An electron outside a charged metal sphere

The sphere has radius a = 7 and charge 2, and the electron has ℓ = 0. At height z, with the centrifugal term included, v = 0.25/z − 0.25/(z + 14) − 3.5/(z + 7)² + 2/(z + 7). In atomic units H = −½ d²/dz² + V on the continuum z > 0, with a hard wall at 0 and V = −v. Enclose E, the lowest level.

Bounds are rounded outwards (lower ones down, upper ones up). Gaps and percentages come from the printed numbers.

Near 0, v ≈ 0.25/z + 11/56, and far out v ≈ 2/(z + 7) + 171.5/(z + 7)⁴.

The positive function ψ = z (z + 7.7)^(2.464) exp(−0.57z) has
  Hψ/ψ = V − 0.16245 + 0.25/z + 1.72448/(z + 7.7) − 1.803648/(z + 7.7)².
Interval arithmetic shows that this exceeds −0.168 everywhere, so by Barta's theorem E does too.
Some values, each from the unrounded v:
z | z·v | V | Hψ/ψ
0.1 | 0.269 | −2.69 | −0.166
0.4 | 0.326 | −0.814 | −0.166
1 | 0.429 | −0.429 | −0.167
2 | 0.577 | −0.288 | −0.167
3 | 0.701 | −0.234 | −0.167
4 | 0.806 | −0.202 | −0.167
6 | 0.974 | −0.162 | −0.167
10 | 1.20 | −0.120 | −0.166
20 | 1.49 | −0.0744 | −0.164

Temple's E ≥ ⟨H⟩ − variance/(ρ − ⟨H⟩) needs a floor ρ under all but one level. Counting nodes in a staircase below V gives ρ = −0.0925. The trial φ = z (1 + 0.23z)exp(−0.48z) has Hφ = z (0.0481 − 0.026496z)exp(−0.48z) + (V + 0.25/z)φ, so ⟨H⟩ ≈ 0.062965764 − 0.229963416 = −0.166997652, the first term being kinetic, with variance 7.57e-6. Subtracting 7.57e-6/0.0745 gives E ≥ −0.1671.

Lehmann's and Ritz's bounds from z (1 + (α − 0.25)z)exp(−αz), with a geometric sequence of α chosen afresh in each row. The moments (uncertified) are Ritz's, and the variance is that of the mixture with the highest Temple bound. Gaps are relative to the binding at the best upper bound.
functions | first α | ratio | ⟨z⟩ | ⟨v⟩ | variance | lower | upper | gap/binding | seconds, given the α
1 | 0.48 | – | 4.06 | 0.230 | 7.6e-6 | −0.16710 | −0.16699 | 6.6e-4 | 0.009
2 | 0.54 | 1.2 | 3.99 | 0.231 | 2.2e-6 | −0.167042 | −0.167024 | 1.1e-4 | 0.01
3 | 0.54 | 1.2 | 4.01 | 0.231 | 8.0e-8 | −0.16703263 | −0.16703229 | 2.0e-6 | 0.01
5 | 0.3 | 1.3 | 4.02 | 0.230 | 3.0e-10 | −0.1670324357 | −0.1670324326 | 1.9e-8 | 0.02

So −0.1670324357 ≤ E ≤ −0.1670324326. Half of the variance comes from z < 2.9 with one function, and from z < 9.0 with 5. Relative to the binding energy, the earlier lower bound falls short of the best upper one by 0.58% (Barta). The state is bound by about 4550 meV, 0.21 nm above the wall on average.

Some low levels:
level | lower | upper
1 | −0.16704 | −0.16703
2 | −0.09120 | −0.09119
3 | −0.06011 | −0.06010
4 | −0.04309 | −0.04308